Cutting a C₁₄H₁₄ cation with one hexagon into fragments: lower bounds in the Hubbard model

The neutral parent is C₁₄H₁₄, with the SMILES C=CC=C1C=CC(=C(C=C)C=C)C=C1. Its 14 carbons, numbered in that order, have one π orbital each, and the 14 bonds are 1–2–…–10, 11–12, 13–14, 4–14, 7–13 and 8–11. The Hamiltonian is H = −t Σ hᵢⱼ + U Σ nᵢ↑nᵢ↓, where hᵢⱼ = Σσ (c†ᵢσ cⱼσ + h.c.) hops along a bond. Here t = 1 and U = 6, so energies are in units of t.

We bound E₀, the lowest energy of this finite lattice model with 13 π electrons, using interacting pieces of at most six atoms.

Bounds are rounded outwards (lower ones down, upper ones up, after a tiny safety margin that can shift even round values). Gaps and percentages come from the printed numbers.

From above, the best determinant found gives −5.476 and a matrix-product state of bond dimension 200 gives E₀ ≤ −7.466, with a hopping energy of −11.7. For a lower bound, put xᵢ = nᵢ − 1 and qᵢ = xᵢ²/2. Since Σxᵢ = −1, the on-site terms equal 6Σqᵢ − 3, and any multiple μ(Σxᵢ + 1) can be subtracted. If H is cut into pieces, E₀ is at least the sum of their lowest eigenvalues, each taken over all electron numbers N and spins S (Anderson's bound).

Start with the bonds. Each term is shared equally among those of the 14 pieces that contain it. Here μ = −3. Like pieces share a row.

piece | how many | N, S | energy ≥
−h₁₂ + 6q₁ + 3q₂ + 3x₁ + (3/2)x₂ | 3 | 1, 1/2 | −1.001
−h₂₃ + 3(q₂ + q₃) + (3/2)(x₂ + x₃) | 3 | 1, 1/2 or 2, 0 | −1.001
−h₃₄ + 3q₃ + 2q₄ + (3/2)x₃ + x₄ | 7 | 2, 0 | −1.125
−h₇₈ + 2(q₇ + q₈) + x₇ + x₈ | 1 | 2, 0 | −1.237

So E₀ ≥ −3×1.001 − 3×1.001 − 7×1.125 − 1.237 = −15.118. The pieces' ground states disagree: ⟨q₉⟩ is 0.122 in {8, 9} but 0.250 in {9, 10} (the symmetry-averaged trial state has 0.080). Moving a little of a term to the piece where it contributes the higher energy raises the sum.

The next table tunes the shares, then adds a free-electron piece that spans the whole graph (its minimum is −Σ|one-electron levels|), and then lets overlapping pieces trade terms Sᵢ·Sⱼ, xᵢxⱼ and longer hops that cancel in the sum. Each entry has its own tuned μ. A piece that lies inside a larger one is dropped. A linking piece is a bond that those rings miss, with its neighbours if that makes at most six.

pieces | how many | atoms in each | equal | tuned | free piece | trades | gap/hopping energy | seconds
bonds | 14 | 2 | −14.78 | −14.66 | −12.79 | −12.79 | 46% | 1.2
stars (an atom and its neighbours) | 11 | 3–4 | −9.77 | −8.98 | −8.98 | −8.94 | 13% | 2.5
connected triples | 17 | 3 | −10.68 | −9.79 | −9.79 | −9.66 | 19% | 2.7
hexagons with linking pieces | 6 | 4–6 | −9.54 | −8.27 | −8.27 | −8.13 | 5.7% | 13
connected sets of four | 24 | 4 | −10.51 | −8.71 | −8.71 | −8.58 | 9.5% | 7.3
bonds with all their neighbours | 11 | 4–6 | −9.77 | −8.41 | −8.41 | −8.26 | 6.8% | 15

For the hexagons with linking pieces, the three steps remove 61%, 0% and 7% of the equal shares' gap.

Here is a whole certificate on the hexagons with linking pieces, with the shares from the column “tuned” rounded. Here μ = −1.8, which leaves a constant of −1.2. Copies are images under the symmetries of H. A piece's slack is its mean in the symmetry-averaged trial state less its bound.

piece | copies | N, S | energy ≥ | slack
−h₁₂ − 0.9h₂₃ − 0.4h₃₄ + 6q₁ + 5.6q₂ + 3.6q₃ + 0.9q₄ + 1.8x₁ + 1.7x₂ + 1.1x₃ + 0.4x₄ | 1 | 3, 1/2 | −1.185 | 0.110
−0.1h₂₃ − 0.6h₃₄ − 0.3(h₄₅ + h₄,₁₄) + 0.4q₂ + 2.4q₃ + 2.9q₄ + 0.6(q₅ + q₁₄) + 0.1x₂ + 0.7(x₃ + x₄) + 0.2(x₅ + x₁₄) | 1 | 5, 1/2 | −0.645 | 0.163
−0.7(h₄₅ + h₄,₁₄) − (h₅₆ + h₁₃,₁₄) − 0.8(h₆₇ + h₇,₁₃) + 2.2q₄ + 5.4(q₅ + q₁₄) + 5.6(q₆ + q₁₃) + 2.6q₇ + 0.7x₄ + 1.6(x₅ + x₁₄) + 1.7(x₆ + x₁₃) + 0.9x₇ | 1 | 5, 1/2 | −2.526 | 0.210
−0.2(h₆₇ + h₇,₁₃) − 0.4h₇₈ − 0.1(h₈₉ + h₈,₁₁) + 0.4(q₆ + q₁₃) + 2q₇ + 1.4q₈ + 0.2(q₉ + q₁₁) + 0.1(x₆ + x₉ + x₁₁ + x₁₃) + 0.5x₇ + 0.4x₈ | 1 | 5, 1/2 | −0.521 | 0.142
−0.3h₇₈ − 0.7h₈₉ − 0.2h₈,₁₁ − h₉,₁₀ + 0.7q₇ + 2.3q₈ + 5.3q₉ + 6q₁₀ + 0.5q₁₁ + 0.2x₇ + 0.7x₈ + 1.6x₉ + 1.8x₁₀ + 0.1x₁₁ | 2 | 4, 0 | −1.123 | 0.116

So E₀ ≥ −1.2 − 1.185 − 0.645 − 2.526 − 0.521 − 2×1.123 = −8.323. The slacks of all copies add up to 0.857, which is this certificate's gap, and 27% of that lies in the piece on {7, 8, 9, 10, 11} and its image. The best entry in the table of all the cuts gives −8.13 ≤ E₀ ≤ −7.466.